Raising a lower bound a few operators at a time: 4 electrons in 4 orbitals of dimethylformamide

Dimethylformamide (C₃H₇NO, SMILES CN(C)C=O, with its heavy atoms numbered from the left). Bond lengths in Å: N–C4 1.34; C4–O 1.21. We keep 4 electrons in 4 localized RHF/6-31G orbitals, and freeze the other 36. Filled in the mean field: 1 = σ(N–C4), 2 = π(C4–O). Empty: 3 = π*(N–C4–O), 4 = σ*(N–C4).

Let a_p and b_p remove an up and a down electron from orbital p, and E_pq = a_p†a_q + b_p†b_q. Then H = Σ h_pq E_pq + ½ Σ (pq|rs) (E_pq E_rs − δ_qr E_ps) is defined by these rounded integrals, with h_pq = h_qp and (pq|rs) = (qp|rs) = (rs|pq). Any others are set to zero. That can drop small repulsion integrals. With that and the rounding, this H is only a model of the active space. Energies are in millihartree.
h11 = −2466, h22 = −1776, h33 = −1504, h44 = −1232, h14 = 58, h23 = 56
(11|11) = 797, (11|22) = 338, (11|33) = 473, (11|44) = 707, (22|22) = 605, (22|33) = 483, (22|44) = 374, (33|33) = 523, (33|44) = 498, (44|44) = 688
(12|12) = 6, (13|13) = 20, (14|14) = 164, (23|23) = 134, (24|24) = 9, (34|34) = 33
(11|14) = 55, (11|23) = −89, (22|14) = −60, (22|23) = 112, (33|14) = −58, (33|23) = −20, (44|14) = 21, (44|23) = −82
(12|13) = −10, (12|24) = −7, (12|34) = 12, (13|24) = 10, (13|34) = −16, (14|23) = 19, (24|34) = −14

E₀ is the lowest energy of this finite-basis H for N↑ = 2 up and N↓ = 2 down electrons. Write u_p = a_p†a_p and d_p = b_p†b_p for the occupations. ⟨H⟩ is linear in the moments, the expectation values of normal-ordered products, which make up the reduced density matrices (RDMs). As H is real, we can take the state to be real, so that a product and its adjoint have the same moment. We also average every state over exchanging up and down, so that ⟨d1⟩ = ⟨u1⟩ and so on. Minimizing ⟨H⟩ over all values of the moments that meet a chosen set of necessary conditions is a semidefinite program, and gives a lower bound (the variational 2-RDM method, or bootstrap).

The N-representability conditions that we impose are:
- Sum rules: ⟨(N↑ − 2)X⟩ = ⟨(N↓ − 2)X⟩ = 0, where X is 1, a_p†a_q or b_p†b_q.
- Box bounds: a product of occupations has a moment between 0 and 1, and any other moment is within ±0.5.
- ⟨A†A⟩ ≥ 0 for each single operator A that is a product of one or two creators or annihilators.
- The square O†O has ⟨O†O⟩ ≥ 0 for every real combination O of the operators in a chosen basis, so that their moment matrix ⟨A†B⟩ is positive semidefinite. It has a block for each way of changing N↑ and N↓, up to exchanging them: a†a (with b†b and 1), a†b, aa, ba, a†a†, a†b†, a and a†. Complete blocks give the P (pair), Q (hole pair) and G (particle–hole) conditions.

This H is small enough to diagonalize, so we do that first. To make a trial state, we take the main kets of the exact lowest state, and optimize and round their amplitudes. This trial state, which we don't normalize, gives an upper bound. In its kets, pq creates the singlet pair a_p†b_q† + a_q†b_p†, and pp creates a_p†b_p†.
ψ = 200|11 22⟩ − 29|11 33⟩ − 13|22 44⟩ − 7|11 23⟩ + 2|12 34⟩ − 2|22 33⟩ + 2|33 44⟩
Its energy is U ≈ −5772.703, and its correlation energy, counted from its first ket, is 31. The orbitals hold 1.99, 1.96, 0.04 and 0.01 electrons. By the gap we mean U minus the lower bound, and by a gain or loss a rise or fall of the lower bound. We also solve with complete blocks beforehand, and use that bound and E₀ to judge our progress and decide when to stop.

We start with the operators that come nearest to annihilating ψ, those whose ⟨A†A⟩ in ψ is under 0.5 times its average over all states with this number and spin:
Block a†a: all but the constant, u1, u2, a3†a1, a3†a2, a4†a1, a4†a2, d1, d2, b3†b1, b3†b2, b4†b1 and b4†b2
Block a†b: all but a3†b1, a3†b2, a4†b1 and a4†b2
Block aa: all but a2a1
Block ba: all but b1a1, b2a1, b1a2 and b2a2
Block a†a†: all but a3†a4†
Block a†b†: all but a3†b3†, a3†b4†, a4†b3† and a4†b4†
Block a: a3, a4
Block a†: a1†, a2†
The bound is then −6145.

At each step we look for single operators or small groups that would rule out the current minimizer, and shortlist them, mainly by cheap estimates that use ψ. We try each candidate by solving again, and keep the one that raises the bound most per operator. Those that we show or work through are picked afterwards: the winner, and a sample that favours large gains and violations. Choices are made before rounding, and ties or very near ties are broken arbitrarily. Gains, losses and computed bounds follow from the rounded gaps, so a very small gain or loss shows as zero. Moments, matrix entries, weights and other diagnostics are each rounded from unrounded values, so they can disagree in the last digits, or show as zero when small. Numbers are computed in floating point unless they are called proved. Proved bounds are rounded outwards, and the windows between them come from the printed numbers, as do percentages. By the minimizer we mean the optimal moments, taken near their analytic centre if they aren't unique.

The dual solution is a certificate: it writes ⟨H⟩ as the bound plus nonnegative terms, such as weighted squares. A term's slack is its value in ψ, so the slacks add up to the gap and show where the bound, or ψ, falls short. In a tight certificate, an operator's square can therefore have a large weight only if the operator nearly annihilates ψ. A certificate's split into squares isn't unique, so squares that we quote in different places can come from different splits.

Step 1. The gap is 372. We try 27 candidates, and show 13.
Terms with most slack, taking at most one from each block: 328(0.5 + ⟨a1†b1†b4a4⟩) has 143; 268(0.5 + ⟨a2†b2†b3a3⟩) has 96; 76(0.5 + ⟨a1†b2†b3a4⟩) has 37.
(a) The minimizer has ⟨a1†a2†a4a3⟩ = 0.5 (0.00 in ψ; coefficient −36 in ⟨H⟩, counting every term with this moment), ⟨a1†b1†b3a3⟩ = −0.5 (−0.01 in ψ; coefficient 40 in ⟨H⟩), ⟨u1⟩ = 1, ⟨u3⟩ = 0, ⟨u4⟩ = 0, ⟨u1u3⟩ = 0, ⟨u2u4⟩ = 0 and ⟨a1†b4†b2a3⟩ = 0. For O = a2†a4 − b1†b3 − 0.7 a3†a1,
⟨O†O⟩ = [⟨u4⟩ − ⟨u2u4⟩] + [⟨u3⟩ − ⟨u1u3⟩] + 0.49[⟨u1⟩ − ⟨u1u3⟩] − 2⟨a1†b4†b2a3⟩ − 1.4⟨a1†a2†a4a3⟩ + 1.4⟨a1†b1†b3a3⟩ = 0.00 + 0.00 + 0.49 + 0.00 − 0.70 − 0.70 = −0.91, against 0.46 in ψ.
Adding a3†a1 would constrain ⟨a1†b1†b3a3⟩, ⟨a1†b2†b4a3⟩ and ⟨a1†a2†a4a3⟩, whose box-bound terms have slack 20 + 20 + 18 = 58. It gains 57.
(b) The minimizer has ⟨a1†b1†b4a4⟩ = −0.5 (−0.06 in ψ; coefficient 328 in ⟨H⟩), ⟨u1u4⟩ = 0, ⟨u2u3⟩ = 0 and ⟨a1†b3†b2a4⟩ = 0. For O = a2†a3 + b1†b4 + 0.7 a4†a1,
⟨O†O⟩ = [⟨u3⟩ − ⟨u2u3⟩] + [⟨u4⟩ − ⟨u1u4⟩] + 0.49[⟨u1⟩ − ⟨u1u4⟩] + 2⟨a1†b3†b2a4⟩ − 1.4⟨a1†a2†a4a3⟩ + 1.4⟨a1†b1†b4a4⟩ = 0.00 + 0.00 + 0.49 + 0.00 − 0.70 − 0.70 = −0.91, against 0.42 in ψ.
Adding a4†a1 would constrain ⟨a1†b1†b4a4⟩, ⟨a1†b2†b3a4⟩ and ⟨a1†a2†a4a3⟩, whose box-bound terms have slack 143 + 37 + 18 = 198. It gains 204.
Gains from other candidates: a3†a2 → 164; a3†a2, a4†a1 and b3†b2 → 312; a4†a2 → 46; b3†b1 → 57; b3†b2 → 164; b4†b1 → 204; b4†b2 → 46; a4†b1 → 169; b1a1 → 170; a3†b3† → 134; a4†b3† → 56.
We keep a4†a1, which moves an electron from σ(N–C4) to σ*(N–C4). To see why b1†b4 and a4†a1 go together, note that b1†b4|22 44⟩ = a4†a1|11 22⟩. These kets have amplitudes −13 and 200 in ψ, so they cancel in b1†b4 + 0.065 a4†a1. Its square averages to 0.00011 in ψ, against 0.0043 for b1†b4 alone. The new certificate has a4†a1 in the square of b1†b4 + 0.23 b2†b3 + 0.11 a2†a3 + 0.1 a4†a1 + …, with weight 1671, and its cross terms with a4†a1 supply all of the coefficient 328 of ⟨a1†b1†b4a4⟩ in ⟨H⟩.

Step 2. The gap is 168.4. We try 28 candidates.
Slack in each block or other part of the certificate, leaving out any that rounds to zero: box bounds 145, a†a 14, a†b 1, ba 2, a†b† 6.
The off-diagonal moments that lower the minimizer's energy most, relative to ψ, are ⟨a2†b2†b3a3⟩ = −0.5 (−0.14 in ψ; coefficient 268 in ⟨H⟩), ⟨a1†b1†b3a3⟩ = −0.5 (−0.01 in ψ; coefficient 40 in ⟨H⟩), ⟨a1†b2†b4a3⟩ = −0.5 (−0.01 in ψ; coefficient 40 in ⟨H⟩) and ⟨d1a2†a3⟩ = 0.000 (−0.029 in ψ; coefficient −356 in ⟨H⟩).
As a check, we then solve for each operator not yet in block a†a, with these gains: the constant → 0.0; u1 → 0.0; u2 → 0.0; a3†a1 → 38.8; a3†a2 → 108.1; a4†a2 → 28.2; d1 → 0.0; d2 → 0.0; b3†b1 → 38.8; b3†b2 → 105.8; b4†b1 → 0.1; b4†b2 → 28.2.
And for each not yet in block a†b: a3†b1 → 20.9; a3†b2 → 120.2; a4†b1 → 17.2; a4†b2 → 10.9.
And for each not yet in block ba: b1a1 → 20.4; b2a1 → 17.2; b1a2 → 17.2; b2a2 → 111.0.
And for each not yet in block a†b†: a3†b3† → 124.1; a3†b4† → 17.1; a4†b3† → 17.1; a4†b4† → 10.7.
The same check in blocks aa and a†a† gives only gains that round to zero.
The best of these is also the best of our candidates. We keep a3†b3†, which puts a pair into π*(N–C4–O). Note that a2†b2†|11 33⟩ = a3†b3†|11 22⟩. These kets have amplitudes −29 and 200 in ψ, so they cancel in a2†b2† + 0.14 a3†b3†. Its square averages to 0.00003 in ψ, against 0.021 for a2†b2† alone. The new certificate has a3†b3† in the square of a2†b2† + 0.19 a3†b3† + 0.15 a1†b1† + 0.04 a1†b4† + …, with weight 710, and its cross terms with a3†b3† supply all of the coefficient 268 of ⟨a2†b2†b3a3⟩ in ⟨H⟩.

Step 3. The gap is 44.3. We try 25 candidates, and show 9.
Terms with most slack: 40(0.5 + ⟨a1†b2†b4a3⟩) has 20; 18(0.5 + ⟨a2†b2†b4a4⟩) has 9; the square of b1†b4 + 0.38 b2†b3 − 0.2 a1†a4 + 0.2 a2†a3 + … with weight 712 has 9.
(a) The minimizer has ⟨a1†b2†b4a3⟩ = −0.5 (−0.01 in ψ; coefficient 40 in ⟨H⟩), ⟨u1⟩ = 0.99, ⟨u2⟩ = 0.97, ⟨u3⟩ = 0.03, ⟨u4⟩ = 0.01, ⟨u1d2⟩ = 0.96 and ⟨u3d4⟩ = 0.00. For O = a1†b2† + 0.4 a3†b4†,
⟨O†O⟩ = [1 − ⟨u1⟩ − ⟨u2⟩ + ⟨u1d2⟩] + 0.16[1 − ⟨u3⟩ − ⟨u4⟩ + ⟨u3d4⟩] + 0.8⟨a1†b2†b4a3⟩ = 0.00 + 0.15 − 0.40 = −0.25, against 0.15 in ψ.
Adding a3†b4† would constrain ⟨a1†b2†b4a3⟩, whose box-bound term has slack 19.6. It gains 23.6.
(b) The minimizer has ⟨u1u3⟩ = 0.03 and ⟨u2u4⟩ = 0.01. For O = b1†b3 + 0.4 a4†a2,
⟨O†O⟩ = [⟨u3⟩ − ⟨u1u3⟩] + 0.16[⟨u2⟩ − ⟨u2u4⟩] + 0.8⟨a1†b2†b4a3⟩ = 0.00 + 0.15 − 0.40 = −0.25, against 0.15 in ψ.
Adding a4†a2 would constrain ⟨a1†b2†b4a3⟩ and ⟨a2†b2†b4a4⟩, whose box-bound terms have slack 19.6 + 9.0 = 28.6. It gains 28.2.
Gains from other candidates: a3†a1 → 19.7; b3†b1 → 19.7; b4†b2 → 28.2; a3†b2 → 19.6; b2a1 → 21.7; a4†b3† → 23.6; a4†b4† → 11.1.
We keep a4†a2, which moves an electron from π(C4–O) to σ*(N–C4).

In tables, O combines the new operators, and perhaps some already in the basis, so that its square has a negative average at the minimizer.

Step 4. The gap is 16.14. We try 23 candidates, and show 6.
Slack by part: a†a 12.6, a†b 1.5, a†b† 2.0.
Terms with most slack: the square of b1†b4 + 0.24 b2†b3 + 0.13 a4†a1 + 0.1 u4 + … with weight 1267 has 7.1.
Off the diagonal, the energy is lowered most by ⟨a1†b2†b3a4⟩ = −0.17 (−0.01 in ψ; coefficient 76 in ⟨H⟩), ⟨a2†b2†b3a3⟩ = −0.176 (−0.142 in ψ; coefficient 268 in ⟨H⟩), ⟨d2a2†a3⟩ = −0.049 (−0.034 in ψ; coefficient 448 in ⟨H⟩) and ⟨a1†b1†b4a4⟩ = −0.083 (−0.065 in ψ; coefficient 328 in ⟨H⟩).
The minimizer has ⟨a1†b2†b3a4⟩ = −0.168 (−0.01 in ψ; coefficient 76 in ⟨H⟩), ⟨u1⟩ = 0.992, ⟨u2⟩ = 0.965, ⟨u3⟩ = 0.03, ⟨u4⟩ = 0.01, ⟨u1d2⟩ = 0.961 and ⟨u3d4⟩ = 0.01. For O = a2†b1† + 0.2 a3†b4†,
⟨O†O⟩ = [1 − ⟨u1⟩ − ⟨u2⟩ + ⟨u1d2⟩] + 0.04[1 − ⟨u3⟩ − ⟨u4⟩ + ⟨u3d4⟩] + 0.4⟨a1†b2†b3a4⟩ = 0.004 + 0.039 − 0.067 = −0.024, against 0.035 in ψ.
Adding a3†b4† gains 3.94.
Other candidates:
add | O | ⟨O†O⟩ | in ψ | gain
u2 | b2†b3 − 0.9 a1†a4 + 0.5 a2†a3 + 0.2 a4†a1 + 0.07 u2 | −0.0033 | 0.064 | 0.16
a3†a2 | b1†b4 + 0.9 b2†b3 + 0.3 a3†a2 + 0.2 a4†a1 | −0.10 | 0.042 | 7.78
b3†b2 | a1†a4 + 0.2 b3†b2 | −0.021 | 0.039 | 5.46
a4†b2 | a1†b3 − 0.2 a4†b2 | −0.026 | 0.035 | 4.21
b2a2 | b3a3 + 0.8 b3a2 + 0.2 b2a2 | −0.013 | 0.0009 | 2.27
We keep a3†a2, which moves an electron from π(C4–O) to π*(N–C4–O). Note that b2†b3|11 33⟩ = a3†a2|11 22⟩. These kets have amplitudes −29 and 200 in ψ, so they cancel in b2†b3 + 0.14 a3†a2. Its square averages to 0.0013 in ψ, against 0.022 for b2†b3 alone. The new certificate has a3†a2 in the square of b1†b4 + 0.97 b2†b3 + 0.48 a1†a4 + 0.18 a3†a2 + …, with weight 166, and its cross terms with a3†a2 supply 60 of the coefficient 76 of ⟨a1†b2†b3a4⟩ in ⟨H⟩.

Step 5. The gap is 8.36. We try 24 candidates, and show 11.
Slack by part: box bounds 0.1, single operators 0.1, a†a 5.4, a†b 1.5, aa 0.1, ba 0.2, a†b† 1.0.
Terms with most slack: the square of b1†b3 + 0.45 b2†b4 + 0.44 a1†a2 − 0.34 b3†b4 + … with weight 192 has 1.9; the square of a3†b4 + 0.4 a2†b4 + 0.32 a2†b1 + 0.17 a1†b2 + … with weight 171 has 1.1.
(a) The minimizer has ⟨a1†b2†b4a3⟩ = −0.07 (−0.01 in ψ; coefficient 40 in ⟨H⟩) and ⟨a1†a2†a4a3⟩ = 0.04 (0.00 in ψ; coefficient −36 in ⟨H⟩). For A = a2†a4, B = b3†b1, C = a3†a1 and D = b4†b2,
⟨A†A⟩ = ⟨u4⟩ − ⟨u2u4⟩ = 0.0070
⟨A†B⟩ = ⟨a1†b2†b4a3⟩ = −0.0750, ⟨B†B⟩ = ⟨u1⟩ − ⟨u1u3⟩ = 0.98
⟨A†C⟩ = ⟨a1†a2†a4a3⟩ = 0.044, ⟨B†C⟩ = ⟨a1†b3†b1a3⟩ = 0.00, ⟨C†C⟩ = ⟨u1⟩ − ⟨u1u3⟩ = 0.98
⟨A†D⟩ = ⟨a2†b2†b4a4⟩ = −0.033, ⟨B†D⟩ = −⟨a1†a4†a3a2⟩ = 0, ⟨C†D⟩ = ⟨a1†b4†b2a3⟩ = 0.00, ⟨D†D⟩ = ⟨u2⟩ − ⟨u2u4⟩ = 0.98
So O = A + 0.08B − 0.04C + 0.03D has ⟨O†O⟩ = −0.0018, against 0.0073 in ψ.
Adding a3†a1, b3†b1 and b4†b2 gains 1.57, and separately they gain 1.31, 0.70 and 0.32.
(b) The minimizer has ⟨u1d1⟩ = 0.985 (0.995 in ψ) and ⟨a1†b1†b4a4⟩ = −0.095 (−0.065 in ψ; coefficient 328 in ⟨H⟩). For A = a1†b1† and B = a4†b4†,
⟨A†A⟩ = 1 − 2⟨u1⟩ + ⟨u1d1⟩ = 0.0035
⟨A†B⟩ = ⟨a1†b1†b4a4⟩ = −0.095, ⟨B†B⟩ = 1 − 2⟨u4⟩ + ⟨u4d4⟩ = 0.98
So O = A + 0.1B has ⟨O†O⟩ = −0.0057, against 0.0013 in ψ.
Adding a4†b4† gains 2.59.
(c) The minimizer has ⟨u3d3⟩ = 0.014 (0.021 in ψ), ⟨u2d2⟩ = 0.98 and ⟨a2†b2†b3a3⟩ = −0.143. For O = b3a3 + 0.15 b2a2,
⟨O†O⟩ = ⟨u3d3⟩ + 0.0225⟨u2d2⟩ + 0.3⟨a2†b2†b3a3⟩ = 0.0140 + 0.0221 − 0.0429 = −0.0068, against 0.00012 in ψ.
Adding b2a2 gains 2.20.
Gains from other candidates: the constant → 0.51; a3†a1 → 1.31; b4†b2 → 0.32; a3†b2 and a4†b1 → 2.64; a4†b1 → 1.33; b1a1 → 1.39; b1a1 and b2a2 → 3.45; a3†b4† → 0.17.
We keep a4†b4†, which puts a pair into σ*(N–C4). Note that a1†b1†|22 44⟩ = a4†b4†|11 22⟩. These kets have amplitudes −13 and 200 in ψ, so they cancel in a1†b1† + 0.065 a4†b4†. Its square averages to 0.00011 in ψ, against 0.0043 for a1†b1† alone. The new certificate has a4†b4† in the square of a1†b1† + 0.08 a4†b4† + 0.07 a2†b2† + 0.06 a1†b4† + …, with weight 1051, and its cross terms with a4†b4† supply 178 of the coefficient 328 of ⟨a1†b1†b4a4⟩ in ⟨H⟩.

Step 6. The gap is 5.77. We try 22 candidates, and show 9.
Terms with most slack: the square of b1†b3 − 0.4 a3†a4 − 0.37 b3†b4 − 0.36 a1†a2 + … with weight 238 has 1.8; the square of a3†b4 + 0.26 a2†b4 + 0.1 a2†b1 − 0.1 a4†b3 + … with weight 189 has 0.9; the square of a1†b1† + 0.18 a2†b2† + 0.09 a4†b4† + 0.05 a1†b4† + … with weight 999 has 0.44.
(a) The minimizer has ⟨u3d3⟩ = 0.0147 (0.021 in ψ), ⟨u2d2⟩ = 0.98 and ⟨a2†b2†b3a3⟩ = −0.142. For O = b3a3 + 0.14 b2a2,
⟨O†O⟩ = ⟨u3d3⟩ + 0.0196⟨u2d2⟩ + 0.28⟨a2†b2†b3a3⟩ = 0.0147 + 0.0192 − 0.0398 = −0.0059, against 0.00012 in ψ.
Adding b2a2 gains 1.88.
(b) The minimizer has ⟨u3u4⟩ = 0.0062 (0.000 in ψ), ⟨u2d4⟩ = 0.0061 (0.0042 in ψ), ⟨u1⟩ = 0.993, ⟨u2⟩ = 0.977, ⟨u3⟩ = 0.023, ⟨u4⟩ = 0.007, ⟨u1u2⟩ = 0.9761, ⟨u1d3⟩ = 0.0216, ⟨u1d4⟩ = 0.0001 and ⟨u2d3⟩ = 0.0020. For O = u4 − 0.9 u3 + 0.9 d1 − 0.9 d2,
⟨O†O⟩ = ⟨u4⟩ + 0.81⟨u3⟩ + 0.81⟨u1⟩ + 0.81⟨u2⟩ − 1.8⟨u3u4⟩ + 1.8⟨u1d4⟩ − 1.8⟨u2d4⟩ − 1.62⟨u1d3⟩ + 1.62⟨u2d3⟩ − 1.62⟨u1u2⟩ = 1.6213 (diagonal) − 1.6350 (cross terms) = −0.0137, against 0.0030 in ψ.
Adding d1 and d2 gains 2.03, and separately they gain 0.50 and 0.59.
(c) The minimizer has ⟨a1†b2†b4a3⟩ = −0.07 (−0.01 in ψ; coefficient 40 in ⟨H⟩). For A = a2†b1† and B = a4†b3†,
⟨A†A⟩ = 1 − ⟨u1⟩ − ⟨u2⟩ + ⟨u1d2⟩ = 0.0011
⟨A†B⟩ = ⟨a1†b2†b4a3⟩ = −0.075, ⟨B†B⟩ = 1 − ⟨u3⟩ − ⟨u4⟩ + ⟨u3d4⟩ = 0.98
So O = A + 0.1B has ⟨O†O⟩ = −0.0041, against 0.0081 in ψ.
Adding a4†b3† gains 1.19.
Gains from other candidates: u1, u2 and b3†b2 → 2.37; d1 → 0.50; b3†b2 → 0.56; a3†b2 → 1.33; a3†b2 and a4†b1 → 2.23; b1a1 → 1.12.
We keep b2a2, which takes a pair from π(C4–O). Note that b3a3|11 33⟩ = b2a2|11 22⟩. These kets have amplitudes −29 and 200 in ψ, so they cancel in b3a3 + 0.14 b2a2. Its square averages to 0.00012 in ψ, against 0.021 for b3a3 alone. The new certificate has b2a2 in the square of b3a3 + 0.32 b3a2 + 0.32 b2a3 + 0.17 b2a2 + …, with weight 323, and its cross terms with b2a2 supply 107 of the coefficient 268 of ⟨a2†b2†b3a3⟩ in ⟨H⟩.

Step 7. The gap is 3.89. We try 20 candidates, and show 10.
Slack by part: a†a 3.21, a†b 0.21, aa 0.06, ba 0.17, a†a† 0.06, a†b† 0.18.
(a) The minimizer has ⟨a1†b1†b4a4⟩ = −0.077 (−0.065 in ψ; coefficient 328 in ⟨H⟩), ⟨u1d1⟩ = 0.99 and ⟨u4d4⟩ = 0.0042. For O = b4a4 + 0.08 b1a1,
⟨O†O⟩ = ⟨u4d4⟩ + 0.0064⟨u1d1⟩ + 0.16⟨a1†b1†b4a4⟩ = 0.00420 + 0.00634 − 0.01232 = −0.00178, against 0.00024 in ψ.
Adding b1a1 gains 0.33.
(b) The minimizer has ⟨a1†b2†b4a3⟩ = −0.07 (−0.01 in ψ; coefficient 40 in ⟨H⟩). For A = a1†b4, B = a2†b3, C = a3†b2 and D = a4†b1,
⟨A†A⟩ = ⟨u4⟩ − ⟨u1d4⟩ = 0.006
⟨A†B⟩ = −⟨a1†b3†b4a2⟩ = 0.000, ⟨B†B⟩ = ⟨u3⟩ − ⟨u2d3⟩ = 0.021
⟨A†C⟩ = −⟨a1†b2†b4a3⟩ = 0.066, ⟨B†C⟩ = −⟨a2†b2†b3a3⟩ = 0.140, ⟨C†C⟩ = ⟨u2⟩ − ⟨u2d3⟩ = 0.98
⟨A†D⟩ = −⟨a1†b1†b4a4⟩ = 0.08, ⟨B†D⟩ = −⟨a1†b2†b4a3⟩ = 0.07, ⟨C†D⟩ = −⟨a1†b3†b4a2⟩ = 0.00, ⟨D†D⟩ = ⟨u1⟩ − ⟨u1d4⟩ = 0.99
So O = A + B − 0.2C − 0.1D has ⟨O†O⟩ = −0.036, against 0.0027 in ψ.
Adding a3†b2 and a4†b1 gains 1.77, and separately they gain 0.88 and 0.54.
Gains from other candidates: u2 → 0.08; d1 → 0.08; d2 → 0.08; b4†b1 → 0.54; b4†b2 → 0.51; a3†b2 → 0.88; b2a1 and b1a2 → 0.03; a3†b4† and a4†b3† → 0.18.
We keep a3†b2 and a4†b1. The new certificate has a4†b1 in the square of a1†b4 + 0.54 a1†b1 − 0.14 a4†b4 − 0.07 a4†b1 + …, with weight 689, and its cross terms with a4†b1 supply 102 of the coefficient 328 of ⟨a1†b1†b4a4⟩ in ⟨H⟩.

Step 8. The gap is 2.121. We try 11 candidates, and show 7.
Off the diagonal, the energy is lowered most by ⟨a1†b1†b4a4⟩ = −0.071 (−0.065 in ψ; coefficient 328 in ⟨H⟩), ⟨a1†a2†a4a3⟩ = 0.031 (0.000 in ψ; coefficient −36 in ⟨H⟩) and ⟨d1a1†a4⟩ = −0.003 (0.000 in ψ; coefficient 220 in ⟨H⟩).
add | O | ⟨O†O⟩ | in ψ | gain
1 | b2†b3 + 0.4 a1†a4 + 0.16 a3†a2 + 0.02 a4†a1 + 0.04 | −0.00055 | 0.0012 | 0.158
a3†a1 | a2†a4 − b1†b3 + 0.7 a1†a3 − 0.4 b2†b4 − 0.06 a3†a1 − 0.04 a4†a2 | −0.00016 | 0.0035 | 0.042
d1 | b2†b3 + 0.4 a1†a4 + 0.16 a3†a2 + 0.04 d1 + 0.02 a4†a1 | −0.00049 | 0.0012 | 0.158
b3†b2 | b1†b4 + 0.8 a2†a3 + 0.15 b3†b2 + 0.1 a4†a1 | −0.0066 | 0.0033 | 0.534
b4†b1 | a1†a4 + 0.8 b2†b3 + 0.15 a3†a2 + 0.1 b4†b1 | −0.0066 | 0.0033 | 0.587
b4†b2 | a1†a3 − b1†b3 − 0.05 a4†a2 + 0.05 b4†b2 | −0.0015 | 0.0035 | 0.071
b1a1 | b4a4 + 0.9 b3a3 + 0.1 b2a2 + 0.09 b1a1 | −0.0037 | 0.0012 | 0.300
We keep b4†b1, which moves an electron from σ(N–C4) to σ*(N–C4). The new certificate has b4†b1 in the square of a1†a4 + 0.71 b1†b4 + 0.22 b2†b3 + 0.07 b4†b1 + …, with weight 293, and its cross terms with b4†b1 supply −8.4 of the coefficient −36 of ⟨a1†a2†a4a3⟩ in ⟨H⟩.

Step 9. The gap is 1.534. We try 18 candidates, and show 7.
Slack by part: box bounds 0.03, single operators 0.06, a†a 0.77, a†b 0.23, aa 0.02, ba 0.25, a†a† 0.02, a†b† 0.15.
Terms with most slack: the square of b1†b2 + 0.91 b1†b3 + 0.85 a1†a2 − 0.59 b3†b4 + … with weight 46 has 0.54; the square of a1†b1 + 0.95 a1†b4 + 0.18 a2†b3 − 0.12 a4†b4 + … with weight 430 has 0.19; the square of b3a3 + 0.24 b4a4 − 0.15 b3a2 − 0.15 b2a3 + … with weight 219 has 0.14.
Off the diagonal, the energy is lowered most by ⟨a1†b1†b4a4⟩ = −0.0679 (−0.0646 in ψ; coefficient 328 in ⟨H⟩), ⟨d1a1†a4⟩ = −0.004 (0.000 in ψ; coefficient 220 in ⟨H⟩) and ⟨a1†a4⟩ = −0.004 (0.000 in ψ; coefficient 232 in ⟨H⟩).
add | O | ⟨O†O⟩ | in ψ | gain
a3†a1 | b1†b3 + 0.6 b2†b4 + 0.03 a3†a1 + 0.02 a4†a2 | −0.00077 | 0.00041 | 0.065
a3†b1 | a2†b4 + 0.6 a1†b3 − 0.03 a3†b1 | −0.00071 | 0.00035 | 0.034
b1a1 | b3a3 + b4a4 + 0.14 b2a2 + 0.1 b1a1 | −0.0049 | 0.00069 | 0.275
b2a1 | b3a4 + 0.9 b4a3 + 0.2 b2a4 + 0.1 b4a2 + 0.04 b2a1 | −0.00013 | 0.0012 | 0.000
b2a1, b1a2 | b4a3 + b3a4 + 0.04 b2a1 + 0.04 b1a2 | −0.0017 | 0.00095 | 0.026
a3†b4†, a4†b3† | a1†b2† + a2†b1† + 0.04 a3†b4† + 0.04 a4†b3† | −0.0022 | 0.00095 | 0.075
a4†b3† | a1†b2† + 0.8 a2†b1† − 0.2 a1†b3† + 0.04 a4†b3† | −0.00057 | 0.0011 | 0.011
We keep b1a1, which takes a pair from σ(N–C4). The new certificate has b1a1 in the square of b3a3 + 0.65 b4a1 + 0.65 b1a4 + 0.06 b1a1 + …, with weight 122, and its cross terms with b1a1 supply 16 of the coefficient 40 of ⟨a1†b1†b3a3⟩ in ⟨H⟩.

With 10 operators added, the bound is −5773.962 and the gap is 1.259. We stop here, because little is left to gain in this way.

Gains from completing one block: a†a → 0.243; a†b → 0.036; aa → 0.000; ba → 0.058; a†a† → 0.000; a†b† → 0.058.
Completing every block, which gives all of P, Q and G, would leave a gap of 1.003. Adding the T1 and T2 conditions as well, ⟨O†O + OO†⟩ ≥ 0 for every cubic O, would leave 0.073.

To see which of the first 8 choices still matter, we take each out of the final basis in turn:
operators | gain when added | loss if removed now
a4†a1 | 204 | 2.31
a3†b3† | 124.1 | 1.76
a4†a2 | 28.2 | 0.011
a3†a2 | 7.78 | 9.02
a4†b4† | 2.59 | 0.538
b2a2 | 1.88 | 0.232
a3†b2, a4†b1 | 1.77 | 1.78
b4†b1 | 0.587 | 0.562

Call an orbital full if it holds over 1.5 electrons in ψ, empty if under 0.5, and otherwise half-full. This is what the bound loses when a whole class of operators is taken out of the basis, leaving aside the constant and any linear operators:
takes electrons from | puts them into | operators | loss
full | full | 8 | 0.569
empty | full | 12 | 75.6
full | empty | 6 | 75.2
empty | empty | 12 | 1.309
empty, full | – | 12 | 0.062
empty, empty | – | 5 | 1.683
full, full | – | 2 | 1.591
– | full, full | 5 | 6.16
– | empty, full | 12 | 0.467
– | empty, empty | 2 | 4.36

A cheaper search takes the candidate with the highest score per operator at each step, without trying the others. Let −v be the lowest eigenvalue that the candidate's block would have at the minimizer, and s the average in ψ of that eigenvector's square. From the same start, each score picks up to 10 operators, and stops sooner if it finds no candidate that fits. These are its picks, and the gap after each:
By the violation v: a3†a1 → 315; a3†a2 → 168.9; a4†b4† → 16.62; a3†b3† → 8.37; a4†a1 → 5.63; a3†b2 and a4†b1 → 3.54; b2a2 → 2.126; b4†b1 → 1.492; b1a1 → 1.230.
By the relative violation v/(v + s): a3†a2 → 208.3; b1a1 → 45.3; a3†b3† → 36.3; b4†b1 → 35.1; b3†b2 → 32.3; d2 → 32.0; u1 → 31.0; u2 → 30.9; a4†a2 → 3.90; b2a2 → 3.15.
By their product v²/(v + s): a3†a2 → 208.3; a3†a1 → 168.9; a4†b4† → 16.62; a3†b3† → 8.37; b2a2 → 7.18; a4†a1 → 4.06; a3†b2 and a4†b1 → 2.126; b3†b2 → 1.550; b1a1 → 1.279.
The search above left 1.259 after 10 operators.

The sum-of-squares certificate for the conditions that we chose, rounded to rational numbers and verified in exact arithmetic, proves E₀ ≥ −5773.962. These are some of its main squares:
weight | operator | slack
985 | b1†b4 + 0.22 a1†a4 + 0.1 b2†b3 + 0.07 a4†a1 + … | 0.14
635 | a1†b4 + 0.07 a3†b3 − 0.07 a4†b1 − 0.04 a4†b4 + … | 0.07
525 | a2†b2† + 0.35 a2†b3† + 0.35 a3†b2† + 0.12 a3†b3† + … | 0.02
401 | a1†b1† + 0.28 a1†b4† + 0.28 a4†b1† + 0.06 a4†b4† + … | 0.04
243 | b3a3 + 0.22 b4a4 + 0.15 b2a2 + 0.11 b3a2 + … | 0.02
170 | a2†b3 − 0.24 a3†b3 + 0.21 a4†b4 − 0.15 a2†b2 + … | 0.02
Since b1†b4 takes an electron from the nearly empty σ*(N–C4), it nearly annihilates ψ, and its square averages to only 0.0043 there.

With the trial state, we have proved −5773.962 ≤ E₀ ≤ −5772.702, a window of 1.260, or 4.1% of ψ's correlation energy. Our earlier diagonalization gave E₀ ≈ −5772.776, so the lower bound is off by 1.186 and the upper by 0.074.